Entropy of the five-colouring problem on a two-dimensional net with coordination 5, 6 and 7

The infinite net has sites A, B and C in each cell (x,y). The bonds are A–A(0,1), A–B, A–B(0,−1), A–B(0,1), A–C(−1,−1), A–C(−1,1), B–B(0,1), B–C, C–C(0,1) and their translates, where a bare letter means cell 0. Each site has one of the colours a, b, c, d, e, and δᵢⱼ is 1 for equal colours and 0 otherwise. The Boltzmann weight has a factor (1 − δᵢⱼ) for each bond. Z sums these weights on a box of N sites with free boundaries. Bound p = lim (ln Z)/N, the entropy per site.

Bounds are rounded outwards (lower ones down, upper ones up). Gaps and percentages come from the printed numbers.

Label sublattices by y mod 2, and give the states a, b, c, d, e independent probabilities (0, 0, 0, 1, 0) on A₀; (0, 1/2, 1/2, 0, 0) on A₁; (1, 0, 0, 0, 0) on B₀; (0, 0, 0, 0, 1) on B₁; (0, 0, 0, 1/2, 1/2) on C₀; (1/3, 1/3, 1/3, 0, 0) on C₁, which breaks no exclusion. No state has an entropy above p, so p ≥ 0.4141.

Order the sites by y, then x, then letter, and write the weight as a product of one factor W per site, which depends on that site and on a few earlier ones, its shield. Summing over the last site turns its W into a number R(shield), and so on backwards, so each site multiplies Z by between min R and max R. Moving a positive factor from some sites in one W to their translates in another leaves p unchanged, and can make R more even. Each site is numbered 0, and its shield 1, 2, … is the first k of its list.
A: B(0,−1), A(0,−1), C(−1,−1), C(−1,0), A(1,−1), C(0,−1), A(−1,0), B(−1,0)
B: A, B(0,−1), A(0,−1), C(−1,0), A(1,−1), C(0,−1), B(1,−1), A(−1,0)
C: B, A(1,−1), C(0,−1), B(1,−1), A, A(2,−1), C(1,−1), C(−1,0)
Shield states are listed up to permuting the colours. States that break an exclusion within the shield cannot occur, and are left out.

With nothing moved, only the sites that interact with site 0 matter.
A: With the exclusion already obeyed on 1–2, W = (1 − δ₀₁)(1 − δ₀₂)(1 − δ₀₃), so R(aba) = R(abb) = 3, R(abc) = 2.
B: With the exclusion already obeyed on 1–2, 1–3 and 2–3, W = (1 − δ₀₁)(1 − δ₀₂)(1 − δ₀₃), and R = 2 always.
C: W = (1 − δ₀₁)(1 − δ₀₂)(1 − δ₀₃), so R(aaa) = 4, R(aab) = R(aba) = R(abb) = 3, R(abc) = 2.
Hence 2 × 2 × 2 ≤ e^(3p) ≤ 3 × 2 × 4, and 0.693 ≤ p ≤ 1.060.

At k = 4, move factors from 2,3 of A to 0,4 of A; 1,3 of A to 0,4 of B; 1,4 of A to 4,0 of C; 1,4 of B to 0,4 of A; 2,4 of B to 4,0 of C; 2,3 of C to 0,4 of A and 3,4 of C to 4,0 of B.
A: With the exclusion already obeyed on 1–2, 2–4 and 3–4, W = (1 − δ₀₁)(1 − δ₀₂)(1 − δ₀₃) · (10/7)^(δ₀₄ − δ₂₃) · (5/7)^(−δ₀₄ + δ₁₃) · (11/9)^δ₁₄ · (7/9)^δ₀₄, so R(abac) = 10/9 + 2×5/7 = 160/63, R(abba) = 3×77/90 = 77/30, R(abbc) = 49/45 + 2×7/10 = 112/45, R(abca) = 2×11/9 = 22/9, R(abcd) = 14/9 + 1 = 23/9.
B: With the exclusion already obeyed on 1–2, 1–3, 2–3 and 3–4, W = (1 − δ₀₁)(1 − δ₀₂)(1 − δ₀₃) · (7/5)^δ₀₄ · (9/7)^(δ₁₄ + δ₂₄) · (8/7)^δ₀₄, so R(abca) = R(abcb) = 2×9/7 = 18/7, R(abcd) = 8/5 + 1 = 13/5.
C: With the exclusion already obeyed on 2–4, W = (1 − δ₀₁)(1 − δ₀₂)(1 − δ₀₃) · (9/11)^δ₀₄ · (7/9)^δ₀₄ · (5/7)^δ₂₃ · (7/8)^δ₃₄, so R(aaab) = 200/77, R(aabb) = R(abaa) = 21/8, R(aabc) = R(abac) = 7/11 + 2 = 29/11, R(abba) = 15/7, R(abbc) = 145/77, R(abca) = 2, R(abcc) = 7/4, R(abcd) = 7/11 + 1 = 18/11.
Hence 22/9 × 18/7 × 18/11 ≤ e^(3p) ≤ 77/30 × 13/5 × 29/11, and 0.776 ≤ p ≤ 0.956.

Next, arbitrary moved factors are optimized for each side separately, the lower one by a local search. The upper bound is then the Markov entropy decomposition, which replaces the entropy per site by that of a site given its shield. Gaps are relative to Δ ≈ 0.876, the midpoint of the best bounds.
k | shield states | p ≥ | p ≤ | gap/Δ | time
3 | 9 | 0.693 | 1.060 | 42% | 0.06 s
4 | 18 | 0.811 | 0.946 | 15% | 0.08 s
5 | 60 | 0.811 | 0.946 | 15% | 0.1 s
6 | 225 | 0.836 | 0.911 | 8.6% | 0.1 s
7 | 866 | 0.842 | 0.898 | 6.4% | 0.4 s
8 | 3,572 | 0.861 | 0.891 | 3.4% | 4 s

Adding C(−1,0) for A, C(−1,0) for B and B(1,−1) for C at k = 4 divides the gap by 2.7, while adding A(1,−1) for A, A(1,−1) for B and A for C at k = 5 doesn't change it to the digits shown. The Bethe approximation, 0.9400, lies 5.6% of Δ above the best upper bound. At k = 6, the upper bound is 1.060 with nothing moved, no better with one-site factors, 0.926 with pairs, 0.913 with triples and 0.911 with four-site factors, as with all factors.